Density-matrix bounds for singlet ZnSe as its bond stretches, (8e, 8o)

The bond length is set to r = 1.8, 2.17, 2.6, 3.1, 3.7, 4.3 and 5.4 Å. At each point H is the Coulomb Hamiltonian of 8 electrons in the 8 natural orbitals of a ¹A₁ CASSCF/cc-pVDZ solution, with 28 inner orbitals (14 a₁, 2 a₂, 6 b₁, 6 b₂) kept full. This finite model is defined by its integrals in double precision, and its lower bounds say nothing about the continuum.

Orbitals at 2.17 Å (C2v labels; main atomic weights; outer means beyond the valence shells):
1 (a₁): σ on Se; Se 4s 85%, Zn 4s 10%
2 (b₁), 3 (b₂): Se 4pπ
4 (a₁): σ; Se 4p 52%, Zn 4s 36%
5 (a₁): σ*; Zn 4s 49%, Se 4p 43%
6 (b₂), 7 (b₁): Zn 4pπ
8 (a₁): outer Se d

E(r) is H's lowest singlet eigenvalue, in millihartree (mEh) from −4177.631 hartree. The correlation energy will mean its depth below the restricted Hartree–Fock solution of H that is reached from Φ, the closed-shell determinant of these orbitals with most weight in that state. How do the lower bounds hold up along this path, and do MP2 or coupled cluster fall below them?

Energy bounds are rounded outwards (lower ones down, upper ones up), and MP2, CCSD and CCSD(T) energies towards E. The bounds' gaps, and the percentages that follow, come from the printed numbers.

⟨H⟩ is linear in the one- and two-electron density matrices (the moments), so its minimum under conditions that every state obeys is a lower bound, here certified in interval arithmetic. The minimizing moments are called the optimum. With annihilators a, occupations n = a†a and their total N, ⟨B†B⟩ ≥ 0 for any linear combination B of monomials aa (D), a†a† (Q) or a†a (G). For aaa (T1) or a†aa (T2), the three-electron terms cancel in ⟨B†B + BB†⟩ ≥ 0. The moments are spin-invariant, and obey the sum rules ⟨X(N − 8)⟩ = ⟨XS_z⟩ = 0 for X = 1 or a†a.

Full CI gives the trial state Ψ (¹A₁), which is numerically exact, so the gaps below are the lower bounds' own slack.
r | natural occupations | weight of Φ | correlation energy | E ≤
1.8 Å | 2.00 1.97 1.97 1.94 0.04 0.03 0.03 0.01 | 0.94 | 69.0 | 11.436
2.17 Å | 1.99 1.97 1.96 1.91 0.08 0.03 0.03 0.01 | 0.92 | 72.8 | −74.153
2.6 Å | 1.99 1.98 1.98 1.84 0.17 0.02 0.02 0.01 | 0.89 | 72.4 | −55.983
3.1 Å | 1.97 1.92 1.92 1.90 0.21 0.04 0.02 0.02 | 0.86 | 69.6 | −26.703
3.7 Å | 1.97 1.94 1.78 1.78 0.43 0.06 0.02 0.02 | 0.75 | 74.4 | −15.803
4.3 Å | 1.98 1.94 1.73 1.73 0.54 0.06 0.02 0.02 | 0.69 | 77.2 | −13.591
5.4 Å | 1.98 1.94 1.71 1.71 0.58 0.06 0.02 0.02 | 0.68 | 78.2 | −12.846

Lower bounds, with each gap as a share of the correlation energy:
r | DQ | DQG | DQG+T1 | DQG+T1+T2
1.8 Å | −299 (450%) | −4.73 (23%) | 5.89 (8.0%) | 11.060 (0.54%)
2.17 Å | −402 (450%) | −89.44 (21%) | −80.42 (8.6%) | −74.602 (0.62%)
2.6 Å | −395 (468%) | −73.82 (25%) | −63.76 (11%) | −56.343 (0.50%)
3.1 Å | −330 (436%) | −52.5 (37%) | −39.07 (18%) | −27.227 (0.75%)
3.7 Å | −363 (467%) | −34.76 (25%) | −24.25 (11%) | −16.216 (0.56%)
4.3 Å | −387 (484%) | −30.27 (22%) | −20.68 (9.2%) | −13.908 (0.41%)
5.4 Å | −423 (524%) | −28.70 (20%) | −19.37 (8.3%) | −13.122 (0.35%)
mean seconds | 0.04 | 0.09 | 0.2 | 1.4

Next is the DQG optimum, uncertified. An eigenvalue is the least value of a condition's mean square over B with coefficients of norm 1 (– if above −10⁻⁵). At 2.6 Å, 3.1 Å, 3.7 Å, 4.3 Å and 5.4 Å another singlet is so close that the optimum may resemble a mixture of states.
r | DQG gap | largest difference from Ψ's occupations | T1 eigenvalue | T2 eigenvalue | gap closed by T1
1.8 Å | 16.166 | 0.011 | −0.0088 | −0.015 | 66%
2.17 Å | 15.287 | 0.025 | −0.011 | −0.015 | 59%
2.6 Å | 17.837 | 0.26 | −0.0086 | −0.015 | 56%
3.1 Å | 25.797 | 0.57 | −0.018 | −0.026 | 52%
3.7 Å | 18.957 | 0.28 | −0.014 | −0.018 | 55%
4.3 Å | 16.679 | 0.28 | −0.014 | −0.015 | 57%
5.4 Å | 15.854 | 0.30 | −0.013 | −0.012 | 59%

At 2.17 Å, Ψ has the leading weights |22220000⟩ 0.922, |22202000⟩ 0.024, |21211010⟩ 0.011 (digits are occupations of that point's natural orbitals, in order). The DQG optimum violates T1, for example on orbitals 2, 3 [Se 4pπ] and 8 [outer Se d]. For B = a₈↑a₃↑a₂↑ (braces are anticommutators), {B†, B} = n₂↑n₃↑n₈↑ + (1−n₂↑)(1−n₃↑)(1−n₈↑) = 1 − n₂↑ − n₃↑ − n₈↑ + n₂↑n₃↑ + n₂↑n₈↑ + n₃↑n₈↑ has the mean 0.003 in Ψ, but −0.004 in that optimum. Alone, this inequality gives E ≥ −88.97, closing 3.1% of the gap.

That optimum also violates T2, for example on orbitals 3 [Se 4pπ], 7 [Zn 4pπ] and 8 [outer Se d]. Take B₁ = a†₇↓a₈↑a₃↓ and B₂ = a†₇↑a₈↑a₃↑.
rounded mean of | Ψ | DQG
{B₁†, B₁} = n₃↓(1−n₇↓)n₈↑ + (1−n₃↓)n₇↓(1−n₈↑) = n₇↓ − n₃↓n₇↓ + n₃↓n₈↑ − n₇↓n₈↑ | 0.004 | 0.001
{B₂†, B₂} = n₃↑(1−n₇↑)n₈↑ + (1−n₃↑)n₇↑(1−n₈↑) | 0.003 | −0.001
{B₁†, B₂} = −[n₈↑ + (1−n₈↑)]a†₃↓a†₇↑a₇↓a₃↑ = −a†₃↓a†₇↑a₇↓a₃↑ | −0.001 | −0.005
The last column's −0.001 for B₂ is already impossible, and the cross term makes it worse. For B = B₁ + B₂, ⟨B†B + BB†⟩ = 0.001 − 0.001 − 2×0.005 = −0.010, against 0.005 in Ψ. Alone, this 2×2 block gives E ≥ −89.23, closing 1.4% of the gap.

At 3.1 Å, where the DQG gap is largest in mEh, Ψ has the leading weights |22220000⟩ 0.862, |22202000⟩ 0.030, |22022000⟩ 0.027. The DQG optimum violates T2, for example on orbitals 1 [Se 4sσ] and 2, 3 [Se 4pπ]. For B = a†₁↓a₃↑a₂↑, {B†, B} = (1−n₁↓)n₂↑n₃↑ + n₁↓(1−n₂↑)(1−n₃↑) = n₁↓ − n₁↓n₂↑ − n₁↓n₃↑ + n₂↑n₃↑ has the mean 0.006 in Ψ, but −0.006 in that optimum. Alone, this inequality gives E ≥ −52.0, closing 1.9% of the gap.

That optimum also violates T1, for example on orbitals 4 [σ], 5 [σ*] and 6 [Zn 4pσ]. Take B₁ = a₆↑a₅↓a₅↑ and B₂ = a₆↑a₄↓a₄↑.
rounded mean of | Ψ | DQG
{B₁†, B₁} = n₅↑n₅↓n₆↑ + (1−n₅↑)(1−n₅↓)(1−n₆↑) = 1 − n₅↑ − n₅↓ − n₆↑ + n₅↑n₅↓ + n₅↑n₆↑ + n₅↓n₆↑ | 0.869 | 0.394
{B₂†, B₂} = n₄↑n₄↓n₆↑ + (1−n₄↑)(1−n₄↓)(1−n₆↑) | 0.041 | 0.010
{B₁†, B₂} = [n₆↑ + (1−n₆↑)]a†₅↑a†₅↓a₄↓a₄↑ = a†₅↑a†₅↓a₄↓a₄↑ | −0.162 | −0.079
In the last column the cross term's size exceeds the Cauchy–Schwarz limit √(0.394×0.010) = 0.063. For B = B₁ + 4B₂, ⟨B†B + BB†⟩ = 0.394 + 16×0.010 − 8×0.079 = −0.078, against 0.229 in Ψ. Alone, this 2×2 block gives E ≥ −52.3, closing 0.8% of the gap.

At 5.4 Å, Ψ has the leading weights |22220000⟩ 0.677, |22202000⟩ 0.134, |22022000⟩ 0.134. The DQG optimum violates T1, for example on orbitals 2 [Zn 4sσ] and 6 [Zn 4pσ]. For B = a₆↑a₂↓a₂↑, {B†, B} = n₂↑n₂↓n₆↑ + (1−n₂↑)(1−n₂↓)(1−n₆↑) = 1 − n₂↑ − n₂↓ − n₆↑ + n₂↑n₂↓ + n₂↑n₆↑ + n₂↓n₆↑ has the rounded mean 0.000 in Ψ, but −0.005 in that optimum. Alone, this inequality, the better of two tried, gives E ≥ −28.05, closing 4.1% of the gap.

MP2, CCSD (iterated from the CISD amplitudes) and CCSD(T) are floating-point values for the same H, on the restricted Hartree–Fock solution that Φ relaxes to.
r | HOMO–LUMO gap (hartree) | MP2 | CCSD | CCSD(T)
1.8 Å | 0.48 | 20.0 | 12.66 | 11.82
2.17 Å | 0.35 | −63.4 | −72.26 | −73.63
2.6 Å | 0.27 | −37.4 | −54.00 | −55.45
3.1 Å | 0.28 | −2.9 | −25.96 | −26.41
3.7 Å | 0.28 | 15.6 | −15.02 | −15.37
4.3 Å | 0.26 | 21.4 | −12.93 | −13.07
5.4 Å | 0.25 | 23.2 | −12.25 | −12.27
All the values shown lie above the upper bounds, and so above E.

One point's lower bound and another's upper bound enclose E(5.4 Å) − E(2.17 Å), which the trial energies put at 61.307.
conditions | at least | at most | width over that
DQG | −28.70 − (−74.153) = 45.453 | −12.846 − (−89.44) = 76.594 | 51%
DQG+T1 | −19.37 − (−74.153) = 54.783 | −12.846 − (−80.42) = 67.574 | 21%
DQG+T1+T2 | −13.122 − (−74.153) = 61.031 | −12.846 − (−74.602) = 61.756 | 1.2%
DQG proves that 2.17 Å is the lowest of these points in this orbital space, whereas DQ cannot rule out 1.8 Å, 2.6 Å, 3.1 Å, 3.7 Å, 4.3 Å or 5.4 Å.